Lowest level of an undecomino with attractive walls

A · · · ·
B C D E F
G H I J K

In the union of these 11 unit squares, a particle has the energy ∫|∇ψ|² + ∮αψ², so that ∂ψ/∂n + αψ = 0 on the boundary. Here α = −2 on every wall. Bound the lowest eigenvalue λ, in the continuum. Also bound s = ∫ψ² over the walls with α = −2, for the normalized ground state.

Bounds are rounded outwards (lower ones down, upper ones up). Gaps and the bounds on s come from the printed numbers.

A constant ψ gives λ ≤ (−2×16)/11 = −32/11. Along a straight run of squares, the energy per unit probability is at least the lowest level of an interval with the same length and end coefficients.

direction | runs | length | α at the ends | level ≥
along x | A | 1 | −2, −2 | −5.757
along x | BCDEF, GHIJK | 5 | −2, −2 | −4.001
along y | ABG | 3 | −2, −2 | −4.039
along y | CH, DI, EJ, FK | 2 | −2, −2 | −4.266

No square's two runs are cheaper than A's, so slicing gives λ ≥ −9.796.

From above, try a piecewise bilinear ψ with these corner values:

16 16  ·  ·  ·  ·
 2  1  0  0  0  0
 0  0  0  0  0  0
 0  0  0  0  0  0

Summed over A to K, ∫|∇ψ|² = (1264 + 16 + 4 + 0 + 0 + 0 + 0 + 0 + 0 + 0 + 0)/6 = 214 and ∫ψ² = (3388 + 28 + 4 + 0 + 0 + 0 + 0 + 0 + 0 + 0 + 0)/36 = 95. The integral of ψ² is 446 where α = −2. So λ ≤ −678/95 ≤ −7.136.

Hersch's method gives each shared edge its own number p, and adds p∫ψ² over that edge to the energy on one side and −p∫ψ² on the other, which changes nothing in total. Each square then separates into intervals with these Robin coefficients at their ends (α at walls), and λ is at least the lowest square's level. The table gives each interval's two coefficients and its ground state, with rounded constants and coordinates measured within the square, and adds up the exact levels, each rounded down.

square | x ends: ground state | y ends: ground state | level ≥
A | (−2, −2): cosh(2.40x − 1.2) | (2.3, −2): sinh(1.99y + 1.3) | −5.757 − 3.980 = −9.737
B | (−2, 2.3): sinh(1.99(1−x) + 1.3) | (1.9, −2.3): cosh(2.30y + 1.2) | −3.980 − 5.311 = −9.291
C | (−2.3, 2.3): exp(−2.3x) | (2, −2): exp(2y) | −5.290 − 4.000 = −9.290
D | (−2.3, 2.3): exp(−2.3x) | (1.7, −2): cosh(2.01y + 1.2) | −5.290 − 4.024 = −9.314
E | (−2.3, 1.9): cosh(2.30(1−x) + 1.2) | (1.4, −2): cosh(2.01y + 0.86) | −5.311 − 4.052 = −9.363
F | (−1.9, −2): cosh(2.36x − 1.1) | (0.9, −2): cosh(2.03y + 0.48) | −5.570 − 4.109 = −9.679
G | (−2, 1.9): cosh(2.00(1−x) + 1.8) | (−2, −1.9): cosh(2.36(1−y) − 1.1) | −4.008 − 5.570 = −9.578
H | (−1.9, 2.1): sinh(1.90(1−x) + 1.5) | (−2, −2): cosh(2.40y − 1.2) | −3.594 − 5.757 = −9.351
I | (−2.1, 2.1): exp(−2.1x) | (−2, −1.7): cosh(2.29(1−y) − 0.95) | −4.410 − 5.262 = −9.672
J | (−2.1, 1.6): cosh(2.11(1−x) + 0.99) | (−2, −1.4): cosh(2.22(1−y) − 0.74) | −4.446 − 4.928 = −9.374
K | (−1.6, −2): cosh(2.27x − 0.88) | (−2, −0.9): cosh(2.14(1−y) − 0.45) | −5.136 − 4.582 = −9.718

Hence λ ≥ −9.737, set by A. Subdividing tightens this. Each row below uses the optimal p on its grid for the lower bound, and Rayleigh–Ritz with piecewise biquadratic functions for the upper one. Graded parts grow as 1:3:5:… from both ends.

parts per side | numbers p | functions | lower | upper | gap/(−upper) | time
1 | 14 | 61 | −9.730 | −9.618 | 1.2% | 8 ms
2 equal | 72 | 209 | −9.712 | −9.688 | 0.25% | 20 ms
4 graded | 320 | 769 | −9.7043 | −9.6993 | 0.052% | 40 ms
8 graded | 1344 | 2945 | −9.70220 | −9.70122 | 0.010% | 0.1 s
16 graded | 5504 | 11521 | −9.70162 | −9.70138 | 0.0025% | 0.6 s

If α = −2 is changed to β, the old ground state shows that the new level is at most −9.70138 + (β + 2)s.

β | lower | upper | hence
−3 | −19.507 | −19.506 | s ≤ 9.81
−2.2 | −11.383 | −11.382 | s ≤ 8.41
−1.8 | −8.1531 | −8.1525 | s ≥ 7.74
−1 | −3.2059 | −3.2051 | s ≥ 6.49

The best biquadratic trial state has s = 8.07, with 50.6% along the top of A, 25.4% along the left of ABG, 23.9% along the right of A, 0.1% along the top of CDEF and <0.1% along the other two.